Weighted clusters for the spin-1/2 Heisenberg model on the frustrated bilayer triangular lattice, J = (1, 0.3, 0.8)

Spins 1/2 sit on the infinite frustrated bilayer triangular lattice. Its 2D cell has two sites (A1, A2), and A1(1,0) is A1 shifted by (1,0) cells. Each cell's 13 bonds form three symmetry classes:
class 1, J₁ = 1: A1–A1(1,0), A1–A1(0,1), A1–A1(1,−1), A2–A2(1,0), A2–A2(0,1), A2–A2(1,−1) (in a layer, making separate nets)
class 2, J₂ = 0.3: A1–A2 (rungs, making dimers)
class 3, J₃ = 0.8: A1–A2(1,0), A1–A2(−1,0), A1–A2(0,1), A1–A2(0,−1), A1–A2(1,−1), A1–A2(−1,1) (diagonals between the layers, making a connected net)
H = Σ J Sᵢ·Sⱼ counts each bond once, with ħ = 1. Bound the ground-state energy per site, e.

Bounds are rounded outwards (lower ones down, upper ones up). Gaps and percentages come from the printed numbers.

Let c₁, c₂, c₃ be the means of ⟨S·S⟩ over each class. Then e = 3c₁ + 0.15 c₂ + 2.4 c₃. Adding angular momenta shows −c₂ ≥ −1/4 on a bond, 3c₁ ≥ −3/4 on a triangle (A1, A1(1,0), A1(0,1)) and 8c₁ + 2c₂ + 8c₃ ≥ −3 on a complete multipartite graph of 1 + 1 + 1 + 1 + 3 sites (A1(1,0), A1(0,1), A2(1,0), A2(0,1), A1, A2, A1(1,1)). Multiplying by 0.45, 0.2 and 0.3 and summing gives e ≥ −1.1625.

Any state bounds e from above. These repeat a unit along the given cell vectors, perhaps with commuting or disjoint gates on top, so that interval arithmetic can evaluate them on the infinite lattice.
optimized unit | repeated by | e ≤
six unentangled spins | (1,1) (1,−2) | −0.6375 + 10⁻⁶
six spins with 39 commuting gates exp(−iθSᶻSᶻ), one a bond, in local axes | (1,1) (1,−2) | −0.7539
one 16-site and one 8-site cluster | (3,0) (2,−4) | −0.7124
one 12-site cluster joined by three 4-site gates | (3,−3) (1,1) | −0.7461

For Anderson's cluster bound, spread one cell's total couplings, 6 for c₁, 0.3 for c₂ and 4.8 for c₃, over the matching terms in a cluster, to make an operator W. Averaged over its symmetry copies, ⟨W⟩ = 2e in the ground state, so e ≥ λ/2 for its lowest eigenvalue λ. The weights can be tuned, and other terms added with weights that cancel over equivalent places, since neither changes that average. These are six of 50 clusters tried with tuned weights, each the best trade-off of bound and simplicity in its size range, except IV, picked as a weaker contrast:
I, a tetrahedron with one of its 20 neighbours: A1, A2, A2(1,0), A2(0,1), A1(1,1)
II, a tetrahedron with four of its 16 neighbours: A1, A2, A1(1,0), A2(1,0), A1(0,1), A2(0,1), A1(1,−1), A2(1,−1)
III, A1 with ten of its 13 neighbours: A1, A1(−1,0), A2, A2(−1,0), A1(0,−1), A1(−1,1), A2(0,−1), A2(−1,1), A1(1,0), A1(0,1), A1(1,−1)
IV, a 6-site simplex with six of its 18 neighbours: A1, A2, A1(1,0), A1(0,1), A2(1,0), A2(0,1), A1(1,1), A1(1,−1), A1(−1,1), A2(1,1), A2(1,−1), A2(−1,1)
V, A1 with twelve of its 13 neighbours: A1, A1(1,0), A1(−1,0), A1(0,1), A1(0,−1), A1(1,−1), A1(−1,1), A2(1,0), A2(−1,0), A2(0,1), A2(0,−1), A2(1,−1), A2(−1,1)
VI, A1 with its 13 neighbours and two further sites: A1, A1(−1,0), A2, A2(−1,0), A1(0,−1), A1(−1,1), A2(0,−1), A2(−1,1), A1(1,0), A1(0,1), A1(1,−1), A2(0,1), A2(1,−1), A2(1,0), A1(1,−2), A1(−1,2)

The table has certified lower bounds on e, with the number of free weights in brackets. The gap is from a row's best bound to the best trial state's energy, relative to that energy's magnitude, 0.7539.
cluster | sites | bonds by class | equal weights | tuned weights | added pair terms | added four-site terms | gap | seconds
I | 5 | 3+1+4 | −1.5737 | −1.2273 (2) | none free | none free | 63% | <0.1
II | 8 | 10+4+10 | −1.3205 | −1.0671 (3) | none free | −1.0069 (12) | 34% | 0.6
III | 11 | 17+4+15 | −1.0956 | −0.9553 (19) | −0.9527 (27) | not run | 26% | 2
IV | 12 | 18+6+18 | −1.0169 | −0.9778 (3) | none free | −0.9778 (27) | 30% | 0.9
V | 13 | 18+6+18 | −1.3031 | −0.8832 (3) | −0.8831 (5) | −0.8766 (75) | 16% | 17
VI | 16 | 28+7+28 | −1.0213 | −0.8824 (17) | −0.8722 (30) | not run | 16% | 56
On VI, tuned weights close 52% of the gap from −1.0213 and added pair terms 3.8%. The 11 sites of III beat the 12 of IV by 0.0251.

Number the sites of V from 1 to 13. Each row's terms share its weight evenly.
for | terms | equal weight | mean in a ground state of that W | tuned weight
c₁ | 1–2, 1–3, 1–4, 1–5, 1–6, 1–7 | 2 | −0.100 | 4.41
c₁ | 2–4, 2–6, 3–5, 3–7, 4–7, 5–6 | 2 | −0.336 | 0.98
c₁ | 8–10, 8–12, 9–11, 9–13, 10–13, 11–12 | 2 | −0.361 | 0.61
c₂ | 2–8, 3–9, 4–10, 5–11, 6–12, 7–13 | 0.3 | 0.246 | 0.3
c₃ | 1–8, 1–9, 1–10, 1–11, 1–12, 1–13 | 1.6 | −0.067 | 3.55
c₃ | 2–10, 2–12, 3–11, 3–13, 4–8, 4–13, 5–9, 5–12, 6–8, 6–11, 7–9, 7–10 | 3.2 | −0.306 | 1.25
Equal weights let c₁ be −0.361 on 8–10 but −0.100 on the equivalent 1–2. Tuning gives these two terms the weights 0.10 and 0.74, and both means become −0.179 in a mixture of the tuned W's lowest states. For total Sᶻ = 1/2, 3/2, 5/2, 7/2, 9/2, W's lowest levels are −1.7664, −1.7664, −1.7664, −1.7655, −1.6849, and no other sector goes below the least of them. With these rounded weights, interval Cholesky factorization proves W ≥ −1.7664, so e ≥ −0.8832.

The best lower bound is the table's entry for VI with added pair terms, whose certificate isn't printed. So −0.8722 ≤ e ≤ −0.7539, which is 0.1164 to 0.2347 below the unentangled state's −0.6375. Diagonalizing 18 sites with periods (3,0) (0,3) gives an uncertified −0.8644.
uncertified mean | optimum of cluster VI | best trial state | difference × coefficient in e
c₁ | −0.1750 | −0.1519 | 0.0693
c₂ | 0.2479 | 0.2484 | 0.0001
c₃ | −0.1602 | −0.1398 | 0.0490
The last column adds up to 0.1184, which differs from cluster VI's gap of 0.1183 owing to rounding.

Retuning cluster V, without added terms, at other values of J₂ gives these bounds, beside its uncertified means:
J₂ | e ≥ | c₁ | c₂ | c₃
−0.3 | −0.9577 | −0.18 | 0.25 | −0.16
−0.1 | −0.9328 | −0.18 | 0.25 | −0.16
0.1 | −0.9080 | −0.18 | 0.25 | −0.16
0.5 | −0.8584 | −0.18 | 0.25 | −0.16
0.7 | −0.8337 | −0.18 | 0.25 | −0.16
1.1 | −0.7860 | −0.18 | 0.21 | −0.15
Used as a trial state at another J₂, the original ground state has energy e + (0.5 c₂)(J₂ − 0.3), which can't be below that row's bound. Since e ≤ −0.7539, J₂ = 1.1 gives c₂ ≥ (−0.7860 + 0.7539)/0.4 ≥ −0.081.